A particle in a polyiamond of 40 triangles

·· ·· ·· ·· ▲A ·· ▲B ▼C ▲D ·· ▲E ··
·· ·· ·· ▲F ▼G ▲H ▼I ▲J ▼K ▲L ▼M ··
▲N ▼O ▲P ▼Q ▲R ▼S ▲T ▼U ▲V ▼W ▲X ▼Y
▼Z ▲a ▼b ▲c ▼d ▲e ▼f ▲g ▼h ▲i ▼j ··
·· ·· ·· ▼k ▲l ▼m ▲n ·· ·· ·· ·· ··

These equilateral triangles of side 1 are joined along their common edges. Bound the lowest eigenvalue λ₁ of the continuum −∇² with hard walls. Which corners limit the accuracy?

Bounds are rounded outwards (lower ones down, upper ones up), and the tabulated levels μ are rounded down. Gaps come from the printed bounds.

The area is 10√3, so Faber–Krahn gives λ₁ ≥ 1.048. Along the three lattice directions, chord lengths ℓ are at most (6, 5, 4) in R, S, T, U, d, e and f; (6, 4, 4) in Q, V, W, g and h; (5, 4, 4) in H, I, J and K. Each chord costs at least π²/ℓ², |∇ψ|² is 2/3 of the three squared derivatives' sum, and no triangle, listed or not, has a smaller Σ1/ℓ² than the first, so λ₁ ≥ (2π²/3)(1/36 + 1/25 + 1/16) ≥ 0.8571.

Crouzeix–Raviart functions are linear on each triangle and match only at edge midpoints. Their lowest level μ obeys μu = 16u − 4s, where s sums u over the other edges of an edge's two triangles. By Collatz–Wielandt, the largest s/u for any positive u on the 49 inner edges bounds μ from below:

edge | u | s | s/u ≤
AG | 26 | 35 + 60 = 95 | 3.654
BC | 16 | 44 + 14 = 58 | 3.625
BI | 44 | 16 + 72 + 72 = 160 | 3.637
CD | 14 | 16 + 35 = 51 | 3.643
DK | 35 | 14 + 65 + 48 = 127 | 3.629
EM | 8 | 29 | 3.625
FG | 35 | 26 + 43 + 60 = 129 | 3.686
FQ | 43 | 35 + 50 + 72 = 157 | 3.652
GH | 60 | 26 + 35 + 72 + 88 = 221 | 3.684
HI | 72 | 44 + 60 + 88 + 72 = 264 | 3.667
HS | 88 | 60 + 72 + 92 + 98 = 322 | 3.660
IJ | 72 | 44 + 72 + 65 + 85 = 266 | 3.695
JK | 65 | 35 + 72 + 85 + 48 = 240 | 3.693
JU | 85 | 72 + 65 + 95 + 81 = 313 | 3.683
KL | 48 | 35 + 65 + 29 + 48 = 177 | 3.688
LM | 29 | 8 + 48 + 48 = 104 | 3.587
LW | 48 | 48 + 29 + 61 + 39 = 177 | 3.688
NO | 9 | 5 + 28 = 33 | 3.667
NZ | 5 | 9 + 9 = 18 | 3.600
OP | 28 | 9 + 50 + 41 = 100 | 3.572
PQ | 50 | 43 + 28 + 41 + 72 = 184 | 3.680
Pb | 41 | 28 + 50 + 26 + 45 = 149 | 3.635
QR | 72 | 43 + 50 + 92 + 81 = 266 | 3.695
RS | 92 | 88 + 72 + 81 + 98 = 339 | 3.685
Rd | 81 | 72 + 92 + 63 + 72 = 299 | 3.692
ST | 98 | 88 + 92 + 95 + 86 = 361 | 3.684
TU | 95 | 85 + 98 + 86 + 81 = 350 | 3.685
Tf | 86 | 98 + 95 + 71 + 53 = 317 | 3.687
UV | 81 | 85 + 95 + 61 + 57 = 298 | 3.680
VW | 61 | 48 + 81 + 57 + 39 = 225 | 3.689
Vh | 57 | 81 + 61 + 38 + 30 = 210 | 3.685
WX | 39 | 48 + 61 + 16 + 19 = 144 | 3.693
XY | 16 | 39 + 19 = 58 | 3.625
Xj | 19 | 39 + 16 + 14 = 69 | 3.632
Za | 9 | 5 + 26 = 31 | 3.445
ab | 26 | 41 + 9 + 45 = 95 | 3.654
bc | 45 | 41 + 26 + 63 + 34 = 164 | 3.645
cd | 63 | 81 + 45 + 34 + 72 = 232 | 3.683
ck | 34 | 45 + 63 + 16 = 124 | 3.648
de | 72 | 81 + 63 + 71 + 51 = 266 | 3.695
ef | 71 | 86 + 72 + 51 + 53 = 262 | 3.691
em | 51 | 72 + 71 + 24 + 21 = 188 | 3.687
fg | 53 | 86 + 71 + 38 = 195 | 3.680
gh | 38 | 57 + 53 + 30 = 140 | 3.685
hi | 30 | 57 + 38 + 14 = 109 | 3.634
ij | 14 | 19 + 30 = 49 | 3.500
kl | 16 | 34 + 24 = 58 | 3.625
lm | 24 | 51 + 16 + 21 = 88 | 3.667
mn | 21 | 51 + 24 = 75 | 3.572

So μ ≥ 16 − 4×133/36 = 11/9, from IJ, QR and de. Liu's bound 1/λ₁ ≤ 1/μ + (0.1893h)² allows for what such functions miss on triangles of side h. With h = 1 it gives λ₁ ≥ 1.170. From above, take a continuous piecewise linear ψ with these values on the lattice with h = 1/2, where dots lie on the wall:

                     ·       ·   ·   ·       ·
                   ·   ·   ·   3   3   ·   ·   ·
                 ·   2   ·   6   7   5   ·   0   ·
               ·   5   8  10  12  11   7   3   ·
     ·   ·   ·   6  11  14  16  15  12   7   ·   ·   ·
   ·   1   3   7  12  15  17  17  14  10   5   1   ·
 ·   1   3   6  10  14  15  15  13  10   7   3   ·
   ·   1   3   6  10  12  10   8   7   5   3   ·
     ·   ·   ·   5   7   6   ·   ·   ·   ·   ·
               ·   3   3   2   ·
                 ·   ·   ·   ·   ·

With Σψ² = 4787 and Σψψ′ = 12958 over neighbouring pairs, λ₁ ≤ 32(14361 − 12958)/(14361 + 12958) ≤ 1.644. On finer meshes, the same two methods give:

h | edges | μ | lower | upper | gap/upper | time
1/2 | 218 | 1.413 | 1.395 | 1.631 | 14% | 10 ms
1/4 | 916 | 1.467 | 1.462 | 1.551 | 5.7% | 20 ms
1/8 | 3752 | 1.4893 | 1.488 | 1.524 | 2.4% | 60 ms
1/16 | 15184 | 1.4986 | 1.498 | 1.513 | 0.99% | 0.8 s (also bounding λ₂ to λ₅)

The finest mesh also proves λ₂ ≥ ρ = 2.74. For a normalized trial state u of energy Λ < ρ and a field σ with div σ = −Λu, let η² = ∫|σ − ∇u|². Lehmann–Goerisch gives 1/λ₁ ≤ 1/Λ + ρη²/(Λ²(ρ − Λ)).

degree | triangles | η² | lower | upper Λ | gap/upper | time
2 | 160 | 0.027 | 1.465 | 1.5242 | 3.9% | 10 ms
4 | 160 | 0.0070 | 1.494 | 1.510 | 1.1% | 20 ms
2 | 304, graded | 0.00353 | 1.5006 | 1.5085 | 0.52% | 20 ms
4 | 448, graded | 3.26×10⁻⁵ | 1.505318 | 1.505391 | 0.0048% | 60 ms

At a corner of angle θ, ψ grows as r to the power 180°/θ. With degree 4 and no grading, the small triangles that touch singular corners hold these shares of η²:

corner shared by | angle | exponent | share
ABGHI | 300° | 3/5 | 35.8%
efgmn | 300° | 3/5 | 33.6%
LMWXY | 300° | 3/5 | 13.7%
DEKLM | 300° | 3/5 | 11.0%
FOPQ | 240° | 3/4 | 3.1%
abck | 240° | 3/4 | 2.3%
the other eight together | – | – | 0.1%

The rest of the mesh holds 0.4%.